Sobolev's inequality for an ellipsoidal well

A particle in three dimensions has H = −∇² − λv (ħ²/2m = 1), with v = 1/(s² + 1)² and s² = 2x² + xy + 2y² + 9z². Enclose the coupling λ* above which it binds.

Bounds are rounded outwards (lower ones down, upper ones up). Their gap and ratio come from the rounded numbers as printed.

Sobolev's inequality ∫|∇ψ|² ≥ 3(π/2)^(4/3)‖ψ‖₆² and Hölder's exclude binding while λ(∫v^(3/2))^(2/3) ≤ 3(π/2)^(4/3). The form s² has the matrix [[2, 1/2, 0], [1/2, 2, 0], [0, 0, 9]], with determinant 135/4 and trace 13. As ∫s²v^(3/2) ds = π/16, ∫v^(3/2) = 4π·(π/16)/√(135/4) = √15·π²/90, and λ* ≥ 3(135/4)^(1/3) > 9.69.

For a trial function f(s), cut off far out, |∇s|² averages to a third of the trace. Here f = 1/√(s² + 1) has ∫s²f′² ds = 3π/16 and ∫s²vf² ds = π/16, so λ* ≤ (13/3)·(3π/16)/(π/16) = 13.

So 9.69 ≤ λ* ≤ 13.00, a gap of 25% of the upper bound. The bounds' ratio is 1.34, of which a factor 1.34 is the arithmetic over the geometric mean of the matrix's eigenvalues.